The low levels of an electron and 13 charges in a centred cuboctahedron

Centre 1 (charge 4) is at the origin; centres 2–13 (charge −0.1) are 4 from the origin along the permutations of (±1,±1,0). They are held fixed. An electron in ℝ³, at distances r₁, …, r₁₃ from them, has H = −½Δ − 4/r₁ + 0.1/r₂ + … + 0.1/r₁₃ in atomic units. Which levels lie below −0.405, and in what order?

Bounds are rounded outwards (lower ones down, upper ones up). Gaps come from the printed bounds.

The point group Oh makes the sites within {2–13} equivalent. Its 10 symmetry sectors are named here by a function that belongs to each, about the centroid, (s) being the invariant one; (x²−y²) is 2-fold, and (x,y,z), (xy) and (z(x²−y²)) are 3-fold. The second level of (s) is called 2(s). One s orbital on each of the 13 sites spans 2×(s), (x,y,z), (xy), (x²−y²) and (z(x²−y²)).

Charge 4 alone has shells at −8, −2 and −8/9, and the others add 0.300 at its site. First-order perturbation theory within each shell is uncertified, and its states, described in brackets, needn't resemble the true ones. Matched to each sector's levels by rank, it puts 1(s) (1s) near −7.700, 2(s) (2s) near −1.700, 1(x,y,z) (2p) near −1.700, 3(s) (3s) near −0.6015, 2(x,y,z) (3p) near −0.5979, 1(x²−y²) (3d) near −0.5956 and 1(xy) (3d) near −0.5905.

By Birman–Schwinger, the levels below −(0.9)²/2 are as many as the eigenvalues above 0.9 of Σ ZᵢPᵢₙ/n, where Zᵢ is site i's charge and Pᵢₙ projects on its shell n of Sturmians (hydrogen orbitals with exponent 0.9) in the inner product of −½Δ + 0.405. Past shell N, 0 ≤ 1/n ≤ 1/(N+1). The count is largest with 1/(N+1) for the charge 4 and 0 for the negative ones, and smallest the other way round. The larger count is finite once 4/(N+1) < 0.9, from N = 4 on. Interval arithmetic gives these numbers of levels in each sector, and of states in all:
N | (s) | (x,y,z) | (xy) | (x²−y²) | others | states | time
2 | ≥2 | ≥1 | ≥0 | ≥0 | ≥0 | ≥5 | 7 ms
3 | ≥3 | ≥2 | ≥1 | ≥1 | ≥0 | ≥14 | 10 ms
4 | 3 | 2 | 1 | 1 | 0 | 14 | 30 ms
So exactly 14 states, not counting spin, lie below −0.405.

Moving the exponent from 0.9 until a count changes encloses each level E.
level | N=4 (0.1 s) | N=8 (0.3 s) | N=12 (2.1 s) | functions | last gap/(−E)
1(s) | [−8.00, −7.06] | [−7.99, −7.47] | [−7.85, −7.59] | 235 | 3%
2(s) | [−1.89, −1.49] | [−1.75, −1.61] | [−1.742, −1.651] | 235 | 6%
3(s) | [−0.723, −0.505] | [−0.623, −0.556] | [−0.618, −0.575] | 235 | 7%
1(x,y,z) | [−1.97, −1.53] | [−1.80, −1.66] | [−1.734, −1.687] | 581 | 3%
2(x,y,z) | [−0.706, −0.504] | [−0.650, −0.566] | [−0.629, −0.585] | 581 | 8%
1(xy) | [−0.777, −0.527] | [−0.635, −0.581] | [−0.602, −0.588] | 533 | 2%
1(x²−y²) | [−0.782, −0.534] | [−0.639, −0.586] | [−0.607, −0.593] | 400 | 2%
Of 17 pairs of levels in different sectors, these columns order 10, 10 and 10. N = 12 proves 1(s) < (2(s), 1(x,y,z), overlapping) < (2(x,y,z), 3(s), 1(x²−y²), 1(xy), not fully ordered).

The counts are also what Lehmann's method needs. If (H−λ)(H+0.405) is negative on the span of m independent trial functions of a sector, the top m of its counted levels lie above λ. With Ritz's upper bounds, even-tempered s, p, d and f Gaussians of that symmetry give
1(s) in [−7.70036, −7.69998], 2(s) in [−1.70034, −1.70001] and 3(s) in [−0.60446, −0.60384] (109 functions, 41 s);
1(x,y,z) in [−1.70015, −1.69999] and 2(x,y,z) in [−0.60013, −0.59965] (158 functions, 525 s);
1(xy) in [−0.59191, −0.59115] (129 functions, 681 s);
1(x²−y²) in [−0.59728, −0.59645] (116 functions, 848 s).
Taking the better of each pair of bounds, 1(s) < (2(s), 1(x,y,z), overlapping) < 3(s) < 2(x,y,z) < 1(x²−y²) < 1(xy).

Among the pairs of levels in different sectors that the first-order estimate orders, these bounds confirm 16 and reverse none.

With all lengths times 1.5, N = 12 gives 1(s) in [−8.00, −7.63], 2(s) in [−1.833, −1.738], 1(x,y,z) in [−1.866, −1.772], 3(s) in [−0.702, −0.654], 2(x,y,z) in [−0.724, −0.664], 1(x²−y²) in [−0.714, −0.683] and 1(xy) in [−0.714, −0.682]. These enclosures don't show that any pair changes order.